Lattice gas on the Shastry–Sutherland lattice, with V₁, V₂, V₃, V₄ and V₅

The infinite Shastry–Sutherland lattice has sites (1,−2), (−2,−1), (2,1), (−1,2), repeated with periods (6,0) and (0,6), with metric R² = x² + y². Each site has an occupation n = 0 or 1, and H = Σ V nᵢnⱼ, counting each pair once, with couplings labelled by symmetry class.

class | R² | example | pairs per site
1 | 8 | (4,−1) to (2,1) | 1/2
2 | 10 | (2,1) to (−1,2) | 2
3 | 20 | (−2,−1) to (2,1) | 1
4 | 32 | (1,−2) to (5,2) | 1/2
5 | 34 | (1,−2) to (−4,1) | 2

Bound the least energy per site E₀ at each density θ from 0 to 1/2, for (V₁, V₂, V₃, V₄, V₅) = (3, 2, 1, 3, 1), (3, 3, 1, 1, 1), (20, 14, −7, 1, 3), (10, 5, 1, −1, −3), (10, 6, 3, −8, 10), (−12, 6, 5, 8, 9) and (4, 2, 2, −1, 1).

With spatial averages θ = ⟨n⟩ and P = ⟨nᵢnⱼ⟩, the energy per site is E = (1/2)V₁P₁ + 2V₂P₂ + V₃P₃ + (1/2)V₄P₄ + 2V₅P₅. An inequality that holds in every state of a small cluster can be averaged over all the cluster's symmetry images. That makes it a linear constraint on these moments in any configuration, periodic or not. Below, a, b, c, … are the values on a cluster's sites, in order, and brackets give the classes of their pairs. Coexisting domains of two structures attain the chord between their points (θ, E). Kanamori's method proves a chord to be E₀ by writing E minus the chord as a sum of nonnegative terms.

For (3, 2, 1, 3, 1), E = (3/2)P₁ + 4P₂ + P₃ + (3/2)P₄ + 2P₅. A search of periodic cells suggests these structures, with moments (θ, P₁, P₂, P₃, P₄, P₅):
I: the empty lattice; (0, 0, 0, 0, 0, 0); E = 0
II: particles only where x − y ≡ 1 mod 3 (4-site cell); (1/4, 0, 0, 0, 0, 0); E = 0
III: particles only where y ≡ 1, 2, 8, 10 mod 15 (20-site cell); (2/5, 1/5, 1/10, 1/10, 0, 0); E = 4/5
IV: particles only where x ≡ 1 mod 3 (4-site cell); (1/2, 0, 1/4, 0, 0, 1/4); E = 3/2

Chord I–II is exact, as E = (3/2)P₁ + 4P₂ + P₃ + (3/2)P₄ + 2P₅ ≥ 0.
On the square a (1,−2), b (−2,−1), c (2,1), d (−1,2) [ab, ac, bd, cd in class 2; ad, bc in 3], the integer N = a+b+c+d has ⟨N⟩ = 4θ and ⟨N²⟩ = 4θ + 8P₂ + 4P₃, so (N−1)(N−2) ≥ 0 gives L₁ = 1 − 4θ + 4P₂ + 2P₃ ≥ 0.
On the rhombus a (1,−2), b (4,−1), c (2,1), d (5,2) [bc in 1; ab, ac, bd, cd in 2; ad in 4], N = a+b+c+d has ⟨N⟩ = 4θ and ⟨N²⟩ = 4θ + 2P₁ + 8P₂ + 2P₄, so (N−1)(N−2) ≥ 0 gives L₂ = 1 − 4θ + P₁ + 4P₂ + P₄ ≥ 0.
On a (4,−1), b (2,1), c (−1,2), d (1,4) [ab, cd in 1; bc, bd in 2; ac, ad in 5], N = a+b+c+d has ⟨N⟩ = 4θ and ⟨N²⟩ = 4θ + 4P₁ + 4P₂ + 4P₅, so (N−1)(N−2) ≥ 0 gives L₃ = 1 − 4θ + 2P₁ + 2P₂ + 2P₅ ≥ 0.
Chord II–III is exact, as E − ((16/3)θ − 4/3) = (1/2)L₁ + (1/6)L₂ + (2/3)L₃ + (4/3)P₄ + (2/3)P₅ ≥ 0.
On (4,−1), (−1,2), (1,4) [bc in 1; ab, ac in 5], (a+b+c−1)(a+b+c−2) ≥ 0 gives L₄ = 1 − 3θ + P₁ + 2P₅ ≥ 0.
Chord III–IV is exact, as E − (7θ − 2) = (1/2)L₁ + (1/2)L₂ + L₄ + P₄ ≥ 0.

So at chemical potential μ the ground state has θ = 1/4 for 0 < μ < 16/3 and θ = 2/5 for 16/3 < μ < 7. A linear program at fixed θ also bounds E₀, starting from the range that the one-site moment leaves each term alone (Fréchet's inequalities). The table gives its bound at the θ of II, III and IV as larger clusters are admitted, and the worst gap there, relative to the 1 by which IV beats a random arrangement with the same θ, which has E = 5/2.

θ | 1/4 | 2/5 | 1/2 | gap
each term alone (Fréchet) | 0 | 0 | 0 | 150%
plus L on ≤ 3 sites | 0 | 1/5 | 1/2 | 100%
plus L on ≤ 4 sites | 0 | 4/5 | 3/2 | 0

For (3, 3, 1, 1, 1), E = (3/2)P₁ + 6P₂ + P₃ + (1/2)P₄ + 2P₅. The candidates are:
I: θ = 0, E = 0
II: θ = 1/4, E = 0
V: particles only where x ≡ 0 mod 2 (4-site cell); (1/2, 1/2, 0, 1/2, 1/2, 0); E = 3/2

Chord I–II is exact, as E = (3/2)P₁ + 6P₂ + P₃ + (1/2)P₄ + 2P₅ ≥ 0.
Chord II–V is exact, as E − (6θ − 3/2) = (1/2)L₁ + (1/2)L₂ + (1/2)L₃ + P₂ + P₅ ≥ 0.
So θ = 1/4 for 0 < μ < 6. At θ = 1/2 the linear program's bound, with Fréchet's inequalities always kept, drops from 3/2 to 1 without L₁ and 5/4 without L₂. No other single L matters there.

For (20, 14, −7, 1, 3), E = 10P₁ + 28P₂ − 7P₃ + (1/2)P₄ + 6P₅. The candidates are:
I: θ = 0, E = 0
VI: particles only where x + y ≡ 1, 11 mod 12 (8-site cell); (1/4, 0, 0, 1/4, 0, 0); E = −7/4
V: θ = 1/2, E = 7/4

On (−2,−1), (2,1), (1,4) [bc in 2; ab in 3; ac in 5], (b+c−a)(b+c−a−1) ≥ 0 gives L₅ = θ + P₂ − P₃ − P₅ ≥ 0.
Chord I–VI is exact, as E + 7θ = 7L₅ + 10P₁ + 21P₂ + (1/2)P₄ + 13P₅ ≥ 0.
Chord VI–V is exact, as E − (14θ − 21/4) = (1/2)L₂ + (19/4)L₃ + 7L₅ + (19/2)P₂ + (7/2)P₅ ≥ 0.
So θ = 1/4 for −7 < μ < 14. At θ = 1/2 the linear program's bound drops from 7/4 to 3/2 without L₂. No other single L matters there.

For (10, 5, 1, −1, −3), E = 5P₁ + 10P₂ + P₃ − (1/2)P₄ − 6P₅. The candidates are:
I: θ = 0, E = 0
VII: particles only at (4,−7), (−1,−4), (7,−2), (2,1), (−7,2), (−2,5), (8,7), (−5,10), with periods (18,0), (0,18) (36-site cell); (2/9, 0, 0, 0, 2/9, 1/9); E = −7/9
VIII: particles only where y ≡ 1, 5 mod 9 (12-site cell); (1/3, 0, 0, 1/6, 1/3, 1/6); E = −1
IX: particles only where x − y ≡ 1, 3 mod 8 (16-site cell); (1/2, 1/4, 1/8, 1/4, 1/2, 3/8); E = 1/4

On (1,−2), (5,2) [in class 4], L₆ = ⟨b(1−a)⟩ = θ − P₄ ≥ 0.
On the sites of L₄, (b+c−a)(b+c−a−1) ≥ 0 gives L₇ = θ + P₁ − 2P₅ ≥ 0.
Chord I–VII is exact, as E + (7/2)θ = (1/2)L₆ + 3L₇ + 2P₁ + 10P₂ + P₃ ≥ 0.
On a (1,−2), b (−2,−1), c (4,−1), d (2,1), e (−1,2), f (5,2), add these lines, whose means follow the arrows:
  f − (a + b + c + d + e) → −4θ
  cd → P₁
  ab + ac + ad + be + de → 5P₂
  2ae + bd → 3P₃
  −af → −P₄
  ce → P₅
  bc − ef → 0, in a further class 6, with R² = 36
Over 2⁶ states the least sum is −1, so L₈ = 1 − 4θ + P₁ + 5P₂ + 3P₃ − P₄ + P₅ ≥ 0.
Chord VII–VIII is exact, as E − (−2θ − 1/3) = (1/6)L₆ + (19/6)L₇ + (1/3)L₈ + (3/2)P₁ + (25/3)P₂ ≥ 0.
On (2,1), (−1,2), (1,4) [bc in 1; ab, ac in 2], (a+b+c−1)(a+b+c−2) ≥ 0 gives L₉ = 1 − 3θ + P₁ + 2P₂ ≥ 0.
Chord VIII–IX is exact, as E − ((15/2)θ − 7/2) = L₁ + L₅ + (1/2)L₆ + (5/2)L₇ + (5/2)L₉ ≥ 0.
So θ = 2/9 for −7/2 < μ < −2 and θ = 1/3 for −2 < μ < 15/2. At θ = 1/2 the linear program's bound drops from 1/4 to −3/10 without L₁, −1/4 without L₅, −3/4 without L₇ and −1/4 without L₉. No other single L matters there.

For (10, 6, 3, −8, 10), E = 5P₁ + 12P₂ + 3P₃ − 4P₄ + 20P₅. The candidates are:
I: θ = 0, E = 0
X: particles only where x − y ≡ 1, 2 mod 9 (12-site cell); (1/6, 0, 0, 0, 1/6, 0); E = −2/3
XI: particles only where y ≡ 1 mod 4 (8-site cell); (1/4, 0, 0, 1/8, 1/4, 0); E = −5/8
XII: particles only where x − y ≡ 1, 2, 4, 5 mod 9 (12-site cell); (1/3, 1/6, 0, 1/6, 1/3, 0); E = 0
V: θ = 1/2, E = 2

Chord I–X is exact, as E + 4θ = 4L₆ + 5P₁ + 12P₂ + 3P₃ + 20P₅ ≥ 0.
On a (1,−2), b (−2,−1), c (4,−1), d (2,1), e (−1,2), f (5,2), g (1,4), add:
  f − (b + c + d + e + g) → −4θ
  cd + eg → 2P₁
  ab + ac + ad + be + de + dg → 6P₂
  2ae + bd + fg → 4P₃
  −2af → −2P₄
  bg + ce + cg → 3P₅
  bc − ef → 0, in class 6
Over 2⁷ states the least sum is −1, so L₁₀ = 1 − 4θ + 2P₁ + 6P₂ + 4P₃ − 2P₄ + 3P₅ ≥ 0.
Chord X–XI is exact, as E − ((1/2)θ − 3/4) = (5/2)L₆ + (3/4)L₁₀ + (7/2)P₁ + (15/2)P₂ + (71/4)P₅ ≥ 0.
Chord XI–XII is exact, as E − ((15/2)θ − 5/2) = (7/4)L₃ + (5/2)L₆ + (3/4)L₁₀ + 4P₂ + (57/4)P₅ ≥ 0.
Chord XII–V is exact, as E − (12θ − 4) = (3/2)L₁ + (5/2)L₃ + 4L₆ + P₂ + 15P₅ ≥ 0.
So θ = 1/6 for −4 < μ < 1/2, θ = 1/4 for 1/2 < μ < 15/2 and θ = 1/3 for 15/2 < μ < 12. At θ = 1/2 the linear program's bound drops from 2 to 3/2 without L₁. No other single L matters there.

For (−12, 6, 5, 8, 9), E = −6P₁ + 12P₂ + 5P₃ + 4P₄ + 18P₅. The candidates are:
I: θ = 0, E = 0
XIII: particles only at (−7,−4), (−5,−2), (4,−1), (2,1), (10,5), (8,7), (−1,8), (1,10), with periods (18,0), (0,18) (36-site cell); (2/9, 2/9, 0, 0, 0, 0); E = −4/3
XIV: particles only where y ≡ 1, 8 mod 9 (12-site cell); (1/3, 1/3, 0, 1/6, 0, 0); E = −7/6
V: θ = 1/2, E = 3/2

On (4,−1), (2,1), (−1,2) [ab in 1; bc in 2; ac in 5], (a−b+c)(a−b+c−1) ≥ 0 gives L₁₁ = θ − P₁ − P₂ + P₅ ≥ 0.
Chord I–XIII is exact, as E + 6θ = 6L₁₁ + 18P₂ + 5P₃ + 4P₄ + 12P₅ ≥ 0.
On a (1,−2), b (−2,−1), c (2,1), d (−1,2), e (5,2), f (1,4), g (−2,5), add:
  g − 2(a + b + c + e) → −7θ
  −2df → −2P₁
  2(ab + ac + ce + cf) → 8P₂
  2(ad + bc + ef) → 6P₃
  3ae → 3P₄
  2bf → 2P₅
  2be − (ag + eg) → 0, in a further class 7, with R² = 58
Over 2⁷ states the least sum is −2, so L₁₂ = 2 − 7θ − 2P₁ + 8P₂ + 6P₃ + 3P₄ + 2P₅ ≥ 0.
Chord XIII–XIV is exact, as E − ((3/2)θ − 5/3) = (13/3)L₁₁ + (5/6)L₁₂ + (29/3)P₂ + (3/2)P₄ + 12P₅ ≥ 0.
On (1,−2), (2,1), (5,2) [ab, bc in 2; ac in 4], (a+b+c−1)(a+b+c−2) ≥ 0 gives L₁₃ = 1 − 3θ + 2P₂ + P₄ ≥ 0.
Chord XIV–V is exact, as E − (16θ − 13/2) = (5/2)L₁ + 6L₁₁ + 4L₁₃ + 12P₅ ≥ 0.
So θ = 2/9 for −6 < μ < 3/2 and θ = 1/3 for 3/2 < μ < 16. At θ = 1/2 the linear program's bound drops from 3/2 to 2/3 without L₁, 3/10 without L₁₁ and 13/10 without L₁₃. No other single L matters there.

For (4, 2, 2, −1, 1), E = 2P₁ + 4P₂ + 2P₃ − (1/2)P₄ + 2P₅. The candidates are:
I: θ = 0, E = 0
X: θ = 1/6, E = −1/12
II: θ = 1/4, E = 0
XV: particles only at (2,1), (−7,2), (−1,2), (5,2), (−2,5), with periods (6,6), (−6,12) (12-site cell); (5/12, 0, 1/6, 0, 1/6, 1/6); E = 11/12
IV: θ = 1/2, E = 3/2

Chord I–X is exact, as E + (1/2)θ = (1/2)L₆ + 2P₁ + 4P₂ + 2P₃ + 2P₅ ≥ 0.
Chord X–II is exact, as E − (θ − 1/4) = (1/4)L₁₀ + (3/2)P₁ + (5/2)P₂ + P₃ + (5/4)P₅ ≥ 0.
On a (−1,−4), b (1,−2), c (−2,−1), d (4,−1), e (−4,1), f (2,1), g (−1,2), k (5,2), l (1,4), add:
  −2b − 3(a + d + e + l) − 6(c + f + g) → −32θ
  3(ab + ce + df + gl) → 12P₁
  4(bc + bf + cg + fg) + 2(ac + bd + eg + fl) → 24P₂
  4(bg + cf + kl) → 12P₃
  −4bk → −4P₄
  2(af + be + cl + dg) + ad + ae + dl + el → 12P₅
  ag + cd + ef − 3bl → 0, in class 6
Over 2⁹ states the least sum is −8, so L₁₄ = 2 − 8θ + 3P₁ + 6P₂ + 3P₃ − P₄ + 3P₅ ≥ 0.
Chord II–XV is exact, as E − ((11/2)θ − 11/8) = (1/8)L₁ + (1/4)L₃ + (1/2)L₁₄ + (1/4)P₃ ≥ 0.
On (1,−2), (−1,2), (5,2) [ab in 3; ac in 4; bc in 6], (a+b−c)(a+b−c−1) ≥ 0 gives θ + P₃ − P₄ − P₆ ≥ 0. On a (1,−2), b (4,−1), c (2,1), d (−1,2), e (1,4) [bc, de in 1; ab, ac, cd, ce in 2; ad in 3; bd, be in 5; ae in 6], N = a+b+c+2d+e has ⟨N⟩ = 6θ and ⟨N²⟩ = 8θ + 6P₁ + 10P₂ + 4P₃ + 6P₅ + 2P₆, so (N−2)(N−3) ≥ 0 gives 3 − 11θ + 3P₁ + 5P₂ + 2P₃ + 3P₅ + P₆ ≥ 0. Adding these two cancels P₆ and leaves L₁₅ = 3 − 10θ + 3P₁ + 5P₂ + 3P₃ − P₄ + 3P₅ ≥ 0.
Chord XV–IV is exact, as E − (7θ − 2) = (1/4)L₁ + (1/4)L₃ + (1/2)L₁₅ ≥ 0.
So θ = 1/6 for −1/2 < μ < 1, θ = 1/4 for 1 < μ < 11/2 and θ = 5/12 for 11/2 < μ < 7. At θ = 1/2 the linear program's bound drops from 3/2 to 17/12 without L₁ and 11/8 without L₁₅. No other single L matters there.

The searches whose results were kept took 0.6 s.